Bound states of a network with three attractive vertices and one lead

The wires are AB, AD, DE, DF, EG, FH, GI of length 1; BC, CE of length 2. A half-infinite lead starts at E. A continuous ψ has the energy ∫ψ′² + Σαψ(vertex)², with α = −1/2 at C, F and H; α = 0 at D and I; α = 1 at A, E and G; α = 2 at B. Count the levels λ = −κ² below the continuum, and bound them.

Bounds on λ and κ are rounded outwards (lower ones down, upper ones up), and for the supersolution κ coth κℓ is rounded down and κ/sinh κℓ up. Percentages and factors come from the printed bounds, and are rounded up.

For given vertex values, named after the vertices, the least energy is approached with ψ linear on the wires and nearly constant on the leads:

3A² + 7B²/2 + C²/2 + 3D² + 7E²/2 + 3F²/2 + 3G² + H²/2 + I² − 2AB − 2AD − BC − CE − 2DE − 2DF − 2EG − 2FH − 2GI
= (1/2)(H − 2F)² − (1/2)(F + 2D)² + (I − G)² + 2(G − E/2)² + 3(A − B/3 − D/3)² + (19/6)(B − 3C/19 − 2D/19)² + (8/19)(C − D/8 − 19E/16)² + (37/8)(D − 17E/74)² + (80/37)E².

With one negative square, there is exactly one negative level.

Cutting every wire at its midpoint lowers all levels, and forcing ψ = 0 at a vertex's neighbours raises the lowest. Either way, each attractive vertex is left at the centre of a star, whose κ solves one equation.

vertex | cut star | pinned star
C | κ[2 tanh(κ)] = 1/2, κ ≤ 0.522 | unbound: Σ1/ℓ = 1 ≥ 1/2
F | κ[2 tanh(κ/2)] = 1/2, κ ≤ 0.723 | unbound: Σ1/ℓ = 2 ≥ 1/2
H | κ[tanh(κ/2)] = 1/2, κ ≤ 1.044 | unbound: Σ1/ℓ = 1 ≥ 1/2

So λ₁ ≥ −1.09. No pinned star binds, though the network does.

For given vertex values, the least energy plus κ²∫ψ² is a quadratic form. Its matrix Q has the diagonal α + κ×(leads) + Σκ coth κℓ and the off-diagonals −κ/sinh κℓ. At κ = 0.62, (κ coth κℓ, κ/sinh κℓ) is (1.124, 0.939) for ℓ = 1; (0.733, 0.392) for ℓ = 2. Rounded down and applied to (8, 3, 4, 23, 6, 67, 3, 101, 3), Q gives

A: 3.248×8 − 0.939×(3 + 23) = 1.57
B: 3.857×3 − 0.939×8 − 0.392×4 = 2.491
C: 0.966×4 − 0.392×(3 + 6) = 0.336
D: 3.372×23 − 0.939×(8 + 6 + 67) = 1.497
E: 4.601×6 − 0.392×4 − 0.939×(23 + 3) = 1.624
F: 1.748×67 − 0.939×(23 + 101) = 0.68
G: 3.248×3 − 0.939×(6 + 3) = 1.293
H: 0.624×101 − 0.939×67 = 0.111
I: 1.124×3 − 0.939×3 = 0.555

Such a positive vector with no negative row (a supersolution) makes Q positive semidefinite, so λ₁ ≥ −0.3844. In general Q has one negative pivot for each level below −κ². Take the pivots from A to I.

At κ = 0.608 they are 3.24, 3.57, 0.907, 3.07, 4.10, 1.43, 3.02, 0.00088, 0.612, and at 0.607 the negative one is H's −0.00022, so −0.3697 ≤ λ₁ ≤ −0.3684.

Against that upper bound, κ² of the deepest cut star overstates the binding energy by at most a factor of 3.0, and the supersolution, with κ set just above the numerical ground state's, overstates it by at most 4.4%.

With R the inverse of the zero-energy form's matrix, changing one α by −1/Rᵥᵥ makes that form singular, and a level passes through zero.

vertex | α | Rᵥᵥ | the count becomes
A | 1 | 133/320 | 2 for α < −187/133 ≈ −1.41
B | 2 | 2/5 | 2 for α < −1/2
C | −1/2 | 49/16 | 2 for α < −81/98 ≈ −0.827
D | 0 | 77/320 | 2 for α < −320/77 ≈ −4.16
E | 1 | 37/80 | 2 for α < −43/37 ≈ −1.16
F | −1/2 | −83/80 | 0 for α ≥ 77/166 ≈ 0.464
G | 1 | 197/320 | 2 for α < −123/197 ≈ −0.624
H | −1/2 | −43/20 | 0 for α ≥ −3/86 ≈ −0.0349
I | 0 | 517/320 | 2 for α < −320/517 ≈ −0.619